Certified bond orders and spin densities of a C₁₂H₁₀ non-Kekulé diradical with one square and one hexagon in the Pariser–Parr–Pople model

The molecule is C₁₂H₁₀, with the SMILES [CH2]C1=CC(c2ccc([CH2])cc2)=C1. Its 12 carbons, numbered in that order, have one π orbital each, and the 13 bonds are 1–2–…–9, 10–11, 2–12, 4–12, 5–11 and 8–10. The Hamiltonian is H = −t Σ hᵢⱼ + U Σ nᵢ↑nᵢ↓ + Σ Vᵢⱼ(nᵢ − 1)(nⱼ − 1), where hᵢⱼ = Σσ (c†ᵢσ cⱼσ + h.c.) hops along a bond. Here t = 2.4 eV and U = 11.26 eV. The geometry is idealized as flat, with bonds of 1.4 Å, regular rings and radial bonds from the rings; 3–4–5–11 is trans. The last sum has each pair of atoms once. At r Å apart, Vᵢⱼ is Ohno's form U/√(1 + (Ur/14.4)²) rounded to 0.01 eV, which at the shortest distances gives 7.59 eV at 1.40 Å, 6.11 eV at 1.98 Å and 5.25 eV at 2.425 Å.

Consider the lowest state of this finite lattice model with 12 π electrons and total spin S = Sᶻ = 1, or the equal mixture if there are several. We bound its expectation values of 12 local operators X, such as h₁₂, Sᶻ₉, n₉↑n₉↓ and S₁·S₂. A bond's order is ⟨hᵢⱼ⟩/2.

Bounds are rounded outwards (lower ones down, upper ones up, after a tiny safety margin that can shift even round values). Ratios and percentages come from the printed numbers.

The Hückel levels are ±5.686, ±4.849, ±3.323, ±2.400, ±1.493 and 0 (twice) eV, so 12 free electrons leave an open shell, with two in the two orbitals at 0 eV. A Lanczos vector of spin 1 over 627,264 determinants shows that the lowest triplet has ⟨H⟩ ≤ −25.5944 eV, against −24.2481 eV for the best determinant found, a correlation energy of 1.3463 eV. So that triplet's ⟨X⟩ lies between the least and greatest values over all moments that obey its ceiling on ⟨H⟩, make ⟨A†B⟩ a positive semidefinite matrix, and have ⟨A†Z⟩ = 0 for Z = Σnᵢ − 12 and the total Sᶻ − 1 and S⁺. They are also invariant under particle–hole conjugation and the symmetry (3↔12, 6↔11, 7↔10). A and B run over 1, cᵢσ, nᵢ, nᵢ↑nᵢ↓, cᵢ↑cᵢ↓ and the spins Sᵢ and the families below, together with adjoints, spin-rotated images and i ↔ j.

level | added | moments | ⟨H⟩ ≥ | room under the ceiling | room/correlation energy | seconds for all X
1 | nᵢ↓cᵢ↑ on the 12 atoms | 474 | −30.3256 | 4.7312 | 351% | 4.6
2 | c†ᵢσ cⱼσ′ and cᵢσ cⱼσ′ on the 13 bonds | 1156 | −27.3426 | 1.7482 | 130% | 28
3 | Sᶻᵢcⱼ↑ + S⁻ᵢcⱼ↓ on the 13 bonds | 1571 | −26.8001 | 1.2057 | 90% | 56
4 | stationarity conditions, ⟨[H, A†B]⟩ = 0, true of any eigenstate, for A and B of the form cᵢ↑ or nᵢ↓cᵢ↑ | 1722 | −26.7967 | 1.2023 | 89% | 100

Each end of each interval on ⟨X⟩ has its own verified certificate.

X | free electrons | level 1 | level 2 | level 3 | level 4 | symmetry-averaged trial state
h₁₂ | 1.623 | [−0.93, 2.01] | [−0.03, 1.98] | [0.356, 1.963] | [0.451, 1.942] | 1.586
h₂₃ | 0.787 | [−0.43, 1.42] | [0.12, 1.31] | [0.187, 1.233] | [0.228, 1.209] | 0.686
h₃₄ | 1.075 | [−0.35, 1.42] | [0.31, 1.37] | [0.441, 1.349] | [0.455, 1.319] | 1.070
h₄₅ | 0.902 | [−0.99, 1.99] | [−0.19, 1.73] | [−0.016, 1.628] | [−0.007, 1.612] | 0.744
h₅₆ | 1.119 | [−0.26, 1.42] | [0.42, 1.41] | [0.539, 1.384] | [0.558, 1.383] | 1.124
h₁₂ − h₂₃ | 0.836 | [−2.04, 2.31] | [−1.16, 1.82] | [−0.735, 1.733] | [−0.616, 1.659] | 0.900
Sᶻ₄ | 0.000 | [−0.31, 0.50] | [−0.27, 0.40] | [−0.256, 0.339] | [−0.209, 0.267] | −0.085
Sᶻ₉ | 0.235 | [−0.31, 0.51] | [−0.29, 0.51] | [−0.263, 0.500] | [−0.243, 0.463] | 0.332
n₈↑n₈↓ | 0.250 | [0.00, 0.49] | [0.04, 0.41] | [0.080, 0.382] | [0.080, 0.380] | 0.210
n₉↑n₉↓ | 0.195 | [−0.01, 0.50] | [−0.01, 0.36] | [0.000, 0.312] | [0.007, 0.291] | 0.098
S₁·S₂ | −0.247 | [−0.75, 0.75] | [−0.65, 0.23] | [−0.620, 0.064] | [−0.615, 0.052] | −0.387
S₄·S₅ | −0.076 | [−0.72, 0.72] | [−0.55, 0.26] | [−0.450, 0.134] | [−0.444, 0.134] | −0.090

No level proves that bond 1–2 has a higher order than 2–3, that the interaction lowers ⟨n₉↑n₉↓⟩, that the interaction lowers ⟨S₁·S₂⟩ or that the spin density on atom 4 is negative, as in the trial state. Subtracting level 4's intervals of h₁₂ and h₂₃ would give [−0.758, 1.714], 1.09 times as wide as bounding the difference itself. Stationarity narrows the intervals by 1% for n₈↑n₈↓ up to 20% for Sᶻ₄.

A worse trial state raises the ceiling. At level 3 the interval for h₂₃ then grows like this:

ceiling raised by | room | interval | width/√room
0 | 1.2057 | [0.187, 1.233] | 0.95
1 | 2.2057 | [−0.038, 1.335] | 0.92
4 | 5.2057 | [−0.516, 1.415] | 0.85
20 | 21.2057 | [−1.415, 1.415] | 0.61

From the first row to the third, the width goes as the room to the power 0.42.